Cutting planes from counting electrons and coupling spins: 10 electrons in 9 orbitals of NCl at 3.15 Å

NCl, with its nuclei 3.15 Å apart along z. We keep 10 electrons in 9 localized RHF/cc-pVDZ orbitals, and freeze the other 14. Filled in the mean field: 1 = s(N), 2 = s(Cl), 3 = py(Cl), 4 = px(Cl), 5 = σ(N–Cl). Empty: 6 = σ*(N–Cl), 7 = py(N), 8 = outer hybrid(Cl), 9 = outer hybrid′(Cl). Outer orbitals lie beyond the valence shells.

H = Σ h_pq E_pq + ½ Σ (pq|rs)(E_pq E_rs − δ_qr E_ps), where E_pq = a_p†a_q + b_p†b_q, and a and b annihilate up and down electrons. Our bounds are for this finite model, defined by these rounded integrals, with h_pq = h_qp, (pq|rs) = (qp|rs) = (rs|pq) and all others zero. Repulsion integrals under 10 were replaced by their mean field. All energies are in millihartree.
h11 = −3393, h22 = −4524, h33 = −3830, h44 = −3831, h55 = −3494, h66 = −3282, h77 = −2897, h88 = −2643, h99 = −2641, h12 = −6, h15 = −51, h16 = −151, h25 = −101, h26 = 69, h37 = 9, h38 = 602, h49 = 602, h56 = 435, h78 = 19
(11|11) = 703, (11|22) = 163, (11|33) = 163, (11|44) = 162, (11|55) = 339, (11|66) = 514, (11|77) = 688, (11|88) = 160, (11|99) = 160, (22|22) = 581, (22|33) = 528, (22|44) = 529, (22|55) = 389, (22|66) = 300, (22|77) = 163, (22|88) = 458, (22|99) = 458, (33|33) = 526, (33|44) = 469, (33|55) = 354, (33|66) = 278, (33|77) = 163, (33|88) = 449, (33|99) = 408, (44|44) = 527, (44|55) = 354, (44|66) = 278, (44|77) = 162, (44|88) = 409, (44|99) = 449, (55|55) = 378, (55|66) = 376, (55|77) = 328, (55|88) = 319, (55|99) = 319, (66|66) = 468, (66|77) = 492, (66|88) = 255, (66|99) = 255, (77|77) = 728, (77|88) = 161, (77|99) = 160, (88|88) = 413, (88|99) = 373, (99|99) = 413
(15|15) = 44, (16|16) = 93, (17|17) = 140, (23|23) = 115, (24|24) = 115, (25|25) = 67, (26|26) = 42, (28|28) = 39, (29|29) = 39, (34|34) = 29, (35|35) = 18, (36|36) = 11, (38|38) = 81, (39|39) = 10, (45|45) = 18, (46|46) = 11, (48|48) = 10, (49|49) = 81, (56|56) = 184, (57|57) = 11, (58|58) = 12, (59|59) = 12, (67|67) = 25, (89|89) = 20
(11|25) = 18, (11|26) = −19, (11|37) = 11, (11|56) = 229, (11|78) = −14, (22|16) = 19, (22|37) = −10, (22|38) = −127, (22|49) = −127, (22|56) = −166, (33|16) = 18, (33|37) = −10, (33|38) = −106, (33|49) = −94, (33|56) = −139, (44|16) = 18, (44|38) = −94, (44|49) = −107, (44|56) = −140, (55|15) = 13, (55|16) = 21, (55|25) = 19, (55|26) = −15, (55|38) = −50, (55|49) = −50, (55|56) = −20, (66|16) = 13, (66|25) = 15, (66|26) = −15, (66|38) = −32, (66|49) = −32, (66|56) = 103, (77|25) = 18, (77|26) = −19, (77|37) = 12, (77|56) = 215, (77|78) = −15, (88|16) = 17, (88|25) = −15, (88|26) = 12, (88|38) = −85, (88|49) = −78, (88|56) = −114, (99|16) = 17, (99|25) = −15, (99|26) = 12, (99|38) = −77, (99|49) = −84, (99|56) = −114
(15|16) = 63, (23|28) = −46, (23|58) = 24, (23|68) = −15, (24|29) = −46, (24|59) = 23, (24|69) = −16, (25|26) = −53, (25|38) = 23, (25|49) = 23, (26|38) = −16, (26|49) = −16, (28|35) = 10, (28|58) = −11, (29|45) = 10, (29|59) = −11, (34|89) = 20, (35|36) = −14, (38|49) = 60, (38|56) = 44, (39|48) = 10, (45|46) = −14, (49|56) = 44, (57|67) = 17

How far can a lower bound on the energy E of the lowest singlet be raised by linear inequalities that can be derived by hand, with no new matrix conditions? The variational 2-RDM (two-electron reduced density matrix) lower bound, or bootstrap, is a semidefinite program. Its unknowns are the one- and two-body moments (expectation values), and it minimizes ⟨H⟩ under conditions that the true state meets. The moments that it finds, the minimizer, need not be those of any state. They can be taken real, and averaged over spin rotations and the changes of orbitals' signs that leave H unchanged. We start with the sum rules ⟨N⟩ = 10, ⟨E_pq N⟩ = 10⟨E_pq⟩ and ⟨S²⟩ = 0, and with ⟨O†O⟩ ≥ 0 for every O that removes two electrons (the P condition), adds two (Q) or moves one (G). At each step we try several further conditions, and keep the cheapest that gains at least nine tenths as much as the best.

For orbital 1, say, α1 = a1†a1, β1 = b1†b1, α1′ = 1 − α1, n1 = E11, m1 = 2 − n1, S1 is its spin, and z1, s1 and d1 project on zero, single and double occupation. A configuration lists the number of electrons in each orbital. The upper bound comes from a trial state, here the lowest singlet eigenvector, at −22604.471. Its main configurations, with their weights rounded down, are 222220000 62.7%, 222202000 27.9%, 222211000 6.0%, 022220200 1.0%, 022202200 0.47%, 122212000 0.34%. Numbers are computed in floating point unless they are called proved. Proved bounds are rounded outwards. Unproved energies and gains can be off by 1 in their last digit, as we round them so that they add up. Working uses the printed numbers, an expectation value given without working uses the unrounded moments, and a 0 may be a small number rounded.

Step 1. P, Q and G give −22615.029, which leaves a gap of 10.558. We show a few of the moments, rounded, in units of 10⁻⁴. We mostly pick ones that differ a lot from the trial state's, or that a test below depends on.
moment | meaning | trial state | minimizer
d9 | outer hybrid′(Cl) doubly occupied | 18 | 53
n7 | electrons in py(N) | 341 | 2787
z1 | s(N) empty | 173 | 238
m4n9 | holes in px(Cl) times electrons in outer hybrid′(Cl) | 104 | 188
n8n9 | electrons in outer hybrid(Cl) times electrons in outer hybrid′(Cl) | 28 | 183
S3·S7 | spin correlation of py(Cl) and py(N) | −4 | −726
E65 | an electron from σ(N–Cl) to σ*(N–Cl) | 924 | −1618
Against the trial state, the minimizer changes the terms of H that move no electrons by +75.00. Among the others, it saves most on moving an electron from σ(N–Cl) to σ*(N–Cl) (−124.29).

To find the numbered tests, we scan thousands of simple inequalities at the minimizer, and pick a few that it breaks, favouring short ones with a large estimated gain.

(1) X = α4′ + α8 − α9 takes integer values, so X(X − 1) ≥ 0.
⟨½X(X − 1)⟩ = ⟨α9 + α4′α8 − α4′α9 − α8α9⟩ = 57 + 12 − 57 − 45 = −33, which is impossible. The trial state gives 3.3.

(2) W = S4·S9 − S3·S9 vanishes unless outer hybrid′(Cl) has an unpaired electron. If only orbital 4 has one too, W ≥ −¾, and if only 3 has, W ≥ −¼. If both have, W is 0 in the quartet and ±½√3 in the doublets. So, rounding down, W ≥ −⅞ s9.
⟨⅞ s9 + S4·S9 − S3·S9⟩ = ⅞(8) + (−30) − 18 = −41, which is impossible. The trial state gives 2.5.

(3) The spin of s(N) can't pair fully with py(Cl), px(Cl) and σ(N–Cl) at once. They have spin j ≤ 3/2, and its product with a spin ½ is at least −(j + 1)/2. So S1·(S3 + S4 + S5) ≥ −(5/4) s1.
⟨(5/4) s1 + S1·S3 + S1·S4 + S1·S5⟩ = (5/4)(44) + (−23) + (−8) + (−72) = −48, which is impossible. The trial state gives 17.7. Mixing in 48/65.7 ≈ 73% of the trial state would repair it, so alone it can close at most that much of the gap.

A triangle inequality says that the probabilities of an occupation pattern on three spin orbitals and of its opposite have a nonnegative sum.
A condition's cost is its number of Lagrange multipliers: one for an equation or inequality, and r(r + 1)/2 for each spin block with r rows, which makes 10044 for P, Q and G. Its gain is the rise in the bound when we add it and solve again.
condition | cost | gain
(1) alone | 1 | 0.879
(2) alone | 1 | 0.209
(3) alone | 1 | 0.350
(1) for every choice of orbitals | 252 | 1.102
all triangle inequalities | 1632 | 2.081
We keep all triangle inequalities, and the gap falls to 8.477.

Step 2.
moment | meaning | trial state | minimizer
n7 | electrons in py(N) | 341 | 2564
z1 | s(N) empty | 173 | 230
S1·S7 | spin correlation of s(N) and py(N) | 0 | 29
S3·S7 | spin correlation of py(Cl) and py(N) | −4 | −622
E65 | an electron from σ(N–Cl) to σ*(N–Cl) | 924 | −1277

(4) The spin of py(N) can couple to s(N) only while that holds one electron, and S1·S7 is −¾ in a singlet and ¼ in a triplet. So S1·S7 ≤ ¼ s1.
⟨¼ s1 − S1·S7⟩ = ¼(50) − 29 = −16.5, which is impossible. The trial state gives 8.8. So alone it can close at most 16.5/25.3 ≈ 65% of the gap.

(5) The spin of s(N) can't pair fully with py(Cl) and σ(N–Cl) at once. They have spin j ≤ 1. So S1·(S3 + S5) ≥ −s1.
⟨s1 + S1·S3 + S1·S5⟩ = 50 + (−38) + (−38) = −26, which is impossible. The trial state gives 9. So alone it can close at most 26/35 ≈ 74% of the gap.

condition | cost | gain
(4) alone | 1 | 0.160
(5) alone | 1 | 0.076
(1) alone | 1 | 0.000
(4) for every choice of orbitals | 72 | 0.375
(5) for every choice of orbitals | 252 | 0.250
(1) for every choice of orbitals | 252 | 0.000
The last addition has cut the gain of (1) from 0.879 to 0.000. We keep (4) for every choice of orbitals, and the gap falls to 8.102.

Step 3.
moment | meaning | trial state | minimizer
d8 | outer hybrid(Cl) doubly occupied | 18 | 36
n7 | electrons in py(N) | 341 | 2370
S3·S7 | spin correlation of py(Cl) and py(N) | −4 | −545
S4·S8 | spin correlation of px(Cl) and outer hybrid(Cl) | 4 | 10
E65 | an electron from σ(N–Cl) to σ*(N–Cl) | 924 | −1092

(6) W = S3·S8 − S4·S8 vanishes unless outer hybrid(Cl) has an unpaired electron. If only orbital 3 has one too, W ≥ −¾, and if only 4 has, W ≥ −¼. If both have, W is 0 in the quartet and ±½√3 in the doublets. So, rounding down, W ≥ −⅞ s8.
⟨⅞ s8 + S3·S8 − S4·S8⟩ = ⅞(40) + (−30) − 10 = −5, which is impossible. The trial state gives 2.6. So alone it can close at most 5/7.6 ≈ 66% of the gap.

condition | cost | gain
(6) alone | 1 | 0.096
(5) alone | 1 | 0.007
(5) for every choice of orbitals | 252 | 0.009
We keep (6) alone, and the gap falls to 8.006.

In one more step we solve with 4 conditions, but the one that we would keep narrows the gap by under 1%. We stop without it.

Erdahl's T1 condition is ⟨O†O + OO†⟩ ≥ 0 for any sum O of products of three annihilators. The three-body terms cancel. T2 is like T1, but for products of a creator followed by two annihilators. T2′ extends T2 by letting each of its two squares add its own single annihilators, on any of the same orbitals, to O.
These three additions cost 1705, and close 24% of the gap. Leaving out each addition in turn would lose 1.806, 0.299 and 0.096. For comparison, P, Q and G would leave 2.317 with all of T1 at a cost of 32490, or 0.773 with all of T2′ at a cost of 332028. On top of all of T2′, our inequalities would add next to nothing.

For the conditions that we kept, the Lagrange multipliers write H as a constant plus terms with nonnegative expectation values (a sum-of-squares certificate, too long to print). Rounding them and the trial state, checking in exact arithmetic and rounding the result outwards proves −22612.477 ≤ E ≤ −22604.470.
Evaluating the certificate in the trial state shows where the remaining gap is, rounded so as to add up: 1.096 in P, 2.591 in Q, 3.565 in G, 0.331 in all triangle inequalities, 0.369 in (4) for every choice of orbitals and 0.054 in (6).